Which solvable potential comes closest to a sum of two powers?

In the continuum in three dimensions, H = −∇² + V(r) (ħ = 1, mass ½), with V(r) = r² − 0.2/√r. With n radial nodes, bound the levels (n = 0, ℓ = 0), (n = 1, ℓ = 0), (n = 1, ℓ = 1) and (n = 2, ℓ = 0) by pointwise comparison with solvable potentials. Errors, in brackets, are relative to the kinetic energy.

Bounds are rounded outwards (lower ones down, upper ones up). Errors and the gap come from the printed numbers.

Let U be V plus the centrifugal term. If U − W ≥ c everywhere, min–max puts each level above c plus W's level, and U − W ≤ c puts it below. Each c is proved in interval arithmetic, for rounded parameters. Only some of the forms tried are listed. On each side the last is the best, leaving aside any that barely improves on a simpler one. Errors are measured from the middle of the node count's interval.

For n = 0, ℓ = 0, U = r² − 0.2/√r, and a validated node count gives 2.7948 < E < 2.7949, with a kinetic energy near 1.53.
- The Coulomb form, W = s(s − 1)/r² − b/r, has the level −b²/(2n + 2s)². With s = 1 and b = 2.03: W = −2.03/r and U − W ≥ 2.829, tightest at r ≈ 0.99. Adding −(2.03/2)² ≈ −1.030 gives E ≥ 1.79 (66%).
- The pseudoharmonic form, W = s(s − 1)/r² + b²r², has the level b(4n + 2s + 1). With s = 0.97 and b = 1: W = −0.0291/r² + r² and U − W ≥ −0.1797, tightest at r ≈ 0.70. Adding 1·2.94 ≈ 2.9400 gives E ≥ 2.760 (2.3%).
- The Pöschl–Teller form, W = α²s(s − 1)/sinh²(αr) − α²b(b + 1) sech²(αr), has the level −α²(b − s − 2n)² if b > s + 2n. With α = 0.11, s = 0.98 and b = 84.1: W = −0.00023716/sinh²(0.11r) − 86.598611 sech²(0.11r) and U − W ≥ 86.3776, tightest at r ≈ 1.3. Adding −(0.11·83.12)² ≈ −83.5981 gives E ≥ 2.779 (1.0%).
- From below, the search found no gain from moving s away from 1 in the Coulomb form.
- Oscillator, with s = 1 and b = 1.02: W = 1.0404r² and U − W ≤ −0.2395, tightest at r ≈ 1.1. Adding 1.02·3 ≈ 3.0600 gives E ≤ 2.821 (1.7%).
- From above, the search found no gain from moving s away from 1 in the oscillator form.
The gap is 2.7%. This is how far the two best curves lie from U:
r | 0.3 | 0.62 | 1.1 | 1.6 | 2.2
probability inside r | 2% | 15% | 52% | 84% | 98%
Pöschl–Teller, below | 0.0693 | 0.0008 | 0.0008 | 0.0024 | 0.0502
oscillator, above | 0.1293 | 0.0300 | 0.0001 | 0.0220 | 0.0909

For n = 1, ℓ = 0, U = r² − 0.2/√r, and a validated node count gives 6.8208 < E < 6.8209, with a kinetic energy near 3.52.
- Pseudoharmonic, with s = 0.97 and b = 1: W = −0.0291/r² + r² and U − W ≥ −0.1797, tightest at r ≈ 0.70. Adding 1·6.94 ≈ 6.9400 gives E ≥ 6.760 (1.7%).
- Pöschl–Teller, with α = 0.065, s = 0.99 and b = 241: W = −0.0000418275/sinh²(0.065r) − 246.41045 sech²(0.065r) and U − W ≥ 246.1415, tightest at r ≈ 2.5. Adding −(0.065·238.01)² ≈ −239.3410 gives E ≥ 6.800 (0.59%).
- Oscillator, with s = 1 and b = 1.01: W = 1.0201r² and U − W ≤ −0.2083, tightest at r ≈ 1.4. Adding 1.01·7 ≈ 7.0700 gives E ≤ 6.862 (1.2%).

For n = 1, ℓ = 1, U = r² − 0.2/√r + 2/r², and a validated node count gives 8.84221 < E < 8.84222, with a kinetic energy near 4.52.
- Pseudoharmonic, with s = 1.98 and b = 1: W = 1.9404/r² + r² and U − W ≥ −0.1415, tightest at r ≈ 1.1. Adding 1·8.96 ≈ 8.9600 gives E ≥ 8.818 (0.54%).
- Pöschl–Teller, with α = 0.034, s = 1.99 and b = 871: W = 0.0022774356/sinh²(0.034r) − 877.995872 sech²(0.034r) and U − W ≥ 877.81048, tightest at r ≈ 0.80. Adding −(0.034·867.01)² ≈ −868.97253 gives E ≥ 8.8379 (0.095%).
- Oscillator, with s = 2 and b = 1.01: W = 2/r² + 1.0201r² and U − W ≤ −0.2083, tightest at r ≈ 1.4. Adding 1.01·9 ≈ 9.0900 gives E ≤ 8.882 (0.88%).

For n = 2, ℓ = 0, U = r² − 0.2/√r, and a validated node count gives 10.8353 < E < 10.8354, with a kinetic energy near 5.52.
- Pseudoharmonic, with s = 0.97 and b = 1: W = −0.0291/r² + r² and U − W ≥ −0.1797, tightest at r ≈ 0.70. Adding 1·10.94 ≈ 10.9400 gives E ≥ 10.760 (1.4%).
- Pöschl–Teller, with α = 0.046, s = 0.99 and b = 479: W = −0.0000209484/sinh²(0.046r) − 486.51072 sech²(0.046r) and U − W ≥ 486.2475, tightest at r ≈ 0.35 and 3.1. Adding −(0.046·474.01)² ≈ −475.4345 gives E ≥ 10.813 (0.40%).
- Oscillator, with s = 1 and b = 1.01: W = 1.0201r² and U − W ≤ −0.2083, tightest at r ≈ 1.4. Adding 1.01·11 ≈ 11.1100 gives E ≤ 10.902 (1.2%).

By these comparisons, the step from (n = 1, ℓ = 1) up to (n = 2, ℓ = 0) is between 1.93 and 2.07, which proves their order.